Ising model on the triangles-in-kagome lattice, with J₁, J₁′ and J₂′

The infinite triangles-in-kagome lattice has sites (2,0), (0,2), (2,2) of type A and (−1,−1), (2,−1), (1,1), (2,1), (−1,2), (1,2) of type B, repeated with periods (4,0) and (0,4), with metric R² = x² + xy + y². Each site has a spin σ = ±1, and H = Σ J σᵢσⱼ, counting each pair once, with couplings labelled by symmetry class.

class | R² | example | pairs per site
1 | 1 | (2,0) to (1,1), A–B | 4/3
1′ | 1 | (1,1) to (2,1), B–B | 2/3
2′ | 3 | (2,−1) to (1,1), B–B | 2/3

Bound the ground-state energy per site, E₀, for (J₁, J₁′, J₂′) = (3, 3, 1), (−3, 3, 2) and (10, 11, −5).

With spatial averages C = ⟨σᵢσⱼ⟩, the energy per site is E = (4/3)J₁C₁ + (2/3)J₁′C₁′ + (2/3)J₂′C₂′. An inequality that holds in every state of a small cluster can be averaged over all the cluster's symmetry images. That makes it a linear constraint on these moments in any configuration, periodic or not. Below, a, b, c, … are the values on a cluster's sites, in order, and brackets give the classes of their pairs. Each step adds a constraint that the last optimum violates, and minimizes E again. The steps were picked from a wider search, with the final certificate known.

For (3, 3, 1), E = 4C₁ + 2C₁′ + (2/3)C₂′. Term by term, E ≥ −20/3 at the moments (C₁, C₁′, C₂′) = (−1, −1, −1).
On the equilateral triangle a (2,0), b (1,1), c (2,1) [ab, ac in class 1; bc in 1′], ⟨(a+b+c)²⟩ = 3 + 4C₁ + 2C₁′ ≥ 1, as the sum is odd, so L₁ = 1 + 2C₁ + C₁′ ≥ 0. It was −2 at the last optimum; now linear programming gives E ≥ −8/3 at (−1, 1, −1).
On the triangle a (2,−1), b (2,0), c (1,1) [ab, bc in 1; ac in 2′], (a+b+c)² ≥ 1 gives L₂ = 1 + 2C₁ + C₂′ ≥ 0. It was −2, but (0, −1, −1) still reaches −8/3.
On (1,1), (2,1), (1,2) [all pairs in class 1′], (a+b+c)² ≥ 1 gives L₃ = 1 + 3C₁′ ≥ 0. It was −2; now E ≥ −20/9 at (−1/3, −1/3, −1/3).
The certificate is E + 20/9 = (4/3)L₁ + (2/3)L₂ + (2/9)L₃, in which no term is negative. From above, a search of periodic cells suggests σ = +1 only where x + 2y ≡ 0 mod 4 (9-site cell). Per cell 8 of 12, 4 of 6 and 4 of 6 pairs are antiparallel, which matches the optimum, so E₀ = −20/9.
Relative to the ordering energy (a uniformly random configuration’s energy minus this one’s), 20/9, the gap went 200%, 20%, 20%, 0, and dropping one constraint reopens it to 80% (L₁), 20% (L₂) or 20% (L₃). In this structure (1,1), (2,2) and (3,3) and their periodic copies can each change at no cost, and no two share a term, so the residual entropy is at least (1/3) ln 2 per site.

For (−3, 3, 2), E = −4C₁ + 2C₁′ + (4/3)C₂′. With L₁ to L₃, E ≥ −6 at (1, −1/3, −1).
On the sites of L₁, (b+c−a)² ≥ 1 gives L₄ = 1 − 2C₁ + C₁′ ≥ 0. It was −4/3; now E ≥ −10/3 at (1, 1, −1).
On the sites of L₂, (a−b+c)² ≥ 1 gives L₅ = 1 − 2C₁ + C₂′ ≥ 0. It was −2; now E ≥ −22/9 at (1/3, −1/3, −1/3).
The certificate is E + 22/9 = (4/9)L₃ + (2/3)L₄ + (4/3)L₅. Take σ = +1 only at (2,0), (1,1), (2,1), (3,3), with periods (4,0), (0,4) (9-site cell). Per cell 4 of 12, 4 of 6 and 4 of 6 pairs are antiparallel, which matches the optimum, so E₀ = −22/9.
Relative to the ordering energy, 22/9, the gap went 145%, 36%, 0, and dropping one constraint reopens it to 36% (L₃), 36% (L₄) or 36% (L₅). For general couplings the multipliers are (2J₁ + 2J₁′ + 2J₂′)/9 on L₃, (−2J₁ − 2J₂′)/3 on L₄ and 2J₂′/3 on L₅. Varying J₁′ alone, the proof holds for J₁′ ≥ 1. Below 1 the structure is beaten by σ = +1 everywhere, with moments (1, 1, 1).

For (10, 11, −5), E = (40/3)C₁ + (22/3)C₁′ − (10/3)C₂′. With L₁ to L₅, E ≥ −92/9 at (−1/3, −1/3, 1).
The certificate is E + 92/9 = (20/3)L₁ + (2/9)L₃ + (10/3)(1 − C₂′). Take σ = −1 only at (3,−2), (2,0), (0,2), (1,2), (2,3), (3,3), (1,5), (2,5), with periods (4,0), (−4,8) (18-site cell). Per cell 16 of 24, 8 of 12 and 0 of 12 pairs are antiparallel, which matches the optimum, so E₀ = −92/9.
Relative to the ordering energy, 92/9, dropping one constraint reopens the gap to 87% (L₁) or 4.3% (L₃). As C₁ = −1/3 + (1/2)L₁ − (1/6)L₃, any configuration within ε of E₀ has −1/3 − (3/4)ε ≤ C₁ ≤ −1/3 + (3/40)ε.

The searches whose results were kept took 0.4 s.